How much frustration a ferromagnet on an eight-coordinated hexagonal net survives, J = (−1, J₂, −1)

Spins 1/2 sit on an infinite eight-coordinated hexagonal net. Its 3D cell has six sites (A1 to A6), and A6(0,0,−1) is A6 shifted by (0,0,−1) cells. Each cell's 24 bonds form three symmetry classes:
class 1, J₁ = −1: A1–A6, A1–A6(0,0,−1), A2–A4, A2–A4(0,0,−1), A3–A5, A3–A5(0,0,−1) (making chains)
class 2, J₂ > 0: A1–A2(−1,0,0), A1–A3(−1,1,0), A2–A3(0,1,0), A4–A5(−1,−1,0), A4–A6(−1,−1,0), A5–A6 (making triangles)
class 3, J₃ = −1: A1–A2, A1–A2(0,1,0), A1–A3(−1,0,0), A1–A3(0,1,0), A2–A3, A2–A3(−1,0,0), A4–A5, A4–A5(−1,0,0), A4–A6, A4–A6(0,−1,0), A5–A6(1,0,0), A5–A6(0,−1,0) (making sheets)
H = Σ J Sᵢ·Sⱼ counts each bond once, with ħ = 1. Bound J₂*, the largest J₂ at which the fully polarized state is a ground state.

Bounds are rounded outwards (lower ones down, upper ones up), and a tiny safety margin can shift even round values. Gaps and percentages come from the printed bounds.

Let p₁, p₂, p₃ average the singlet projector Π = 1/4 − S·S by class. A cell's energy exceeds the polarized state's by 6p₁ − 6J₂p₂ + 12p₃. Three spins obey aΠ₁₂ + bΠ₂₃ ≥ Π₁₃/(1/a + 1/b) for a, b > 0, like conductances in series. The path A1–A3(−1,0,0)–A2(−1,0,0) spans a class-2 bond. Sharing each ferromagnetic coupling among that path's symmetry copies gives 1 to each of its two class-3 bonds. So J₂* ≥ 1/(2 × 1) = 1/2.

To test magnons of long wavelength, tilt the spins by small angles proportional to u = 0, −3, −2, −2, −3, 0 on A1, A2, A3, A4, A5, A6, growing by 0, 5 and 0 per cell along the axes. A bond's Π is then proportional to (Δu)², and by class Σ(Δu)² is 4 × 1² = 4, 4 × 3² + 2 × 6² = 108 and 4 × 1² + 4 × 2² + 4 × 3² = 56. So J₂* ≤ (4 + 56)/108 = 5/9 < 0.556.

A search for compact bound states of two, three or four magnons found none that beats one magnon.

Spread the coefficients of 6p₁ − 6J₂p₂ + 12p₃ over a cluster to make an operator W, perhaps with added terms whose weights cancel over equivalent places. If W ≥ 0, then summing its symmetry copies shows that no state lies below the polarized one, so J₂* ≥ J₂. Here are six of 45 clusters tried with tuned weights, each the best trade-off of bound and simplicity in its size range, except V, picked as a weaker contrast:
I, A1 with three of its eight neighbours: A1, A6(0,0,−1), A2, A3(0,1,0)
II, a class-2 bond with five of its twelve neighbours: A1, A2(−1,0,0), A3(−1,0,0), A6, A4(−1,0,0), A6(0,0,−1), A4(−1,0,−1)
III, a square with six of its 20 neighbours: A1, A2, A4, A6, A5, A3(0,1,0), A3, A5(0,1,0), A1(1,0,0), A4(1,1,0)
IV, a class-2 triangle with three of its 15 neighbours and six further sites: A1, A2(−1,0,0), A3(−1,1,0), A1(−1,0,0), A2(0,1,0), A3(−1,0,0), A4(0,1,0), A5(−1,0,0), A6(−1,0,0), A4(0,1,−1), A5(−1,0,−1), A6(−1,0,−1)
V, a class-2 bond with nine of its twelve neighbours and two further sites: A1, A2(−1,0,0), A3(−1,1,0), A1(−1,0,0), A2(0,1,0), A3(0,1,0), A3(−2,0,0), A1(0,1,0), A2(−1,1,0), A6, A4(−1,0,0), A6(0,0,−1), A4(−1,0,−1)
VI, a class-2 triangle with six of its 15 neighbours and six further sites: A1, A2(−1,0,0), A3(−1,1,0), A6, A4(−1,0,0), A6(0,0,−1), A4(−1,0,−1), A5(−1,1,0), A5(−1,1,−1), A4(0,1,0), A5(−1,0,0), A6(−1,0,0), A4(0,1,−1), A5(−1,0,−1), A6(−1,0,−1)
The table has the best J₂ at which a search by Newton's method certified each, to 0.001, with the number of free weights in brackets.
cluster | sites | equal weights | tuned weights | added pair terms | added four-site terms | gap relative to 0.556 | seconds
I | 4 | 0.499 | none free | none free | none free | 10% | <0.1
II | 7 | 0.499 | none free | none free | none free | 10% | <0.1
III | 10 | 0.249 | 0.527 (6) | 0.535 (15) | not run | 3.8% | 2
IV | 12 | 0.292 | 0.542 (1) | none free | not run | 2.5% | 1
V | 13 | 0.157 | 0.499 (7) | 0.526 (14) | not run | 5.4% | 13
VI | 15 | 0.499 | 0.547 (1) | 0.549 (2) | not run | 1.3% | 23

At J₂ = 0.54, number the sites of IV from 1 to 12 and share out these weights evenly:
Π, class 1, total 6: 6 over 4–9, 4–12, 5–7, 5–10, 6–8, 6–11
Π, class 2, total −3.24: −2.44 over 1–2, 1–3, 2–3; −0.8 over 7–8, 7–9, 8–9, 10–11, 10–12, 11–12
Π, class 3, total 12: 12 over 1–5, 1–6, 2–4, 2–6, 3–4, 3–5
Interval Cholesky factorization proves W ≥ 0.0061 outside the polarized multiplet, where it vanishes, so J₂* ≥ 0.54. The table's 0.542 comes from a separate certificate at that J₂, with the weights tuned to seven decimals.

The best lower bound is the table's entry for VI with added pair terms, whose certificate isn't printed. So 0.549 ≤ J₂* ≤ 0.556. Cluster VI closes 88% of the distance from 0.5 to 0.556. No state tried beats the single magnon's 0.556, but the bounds leave room for one.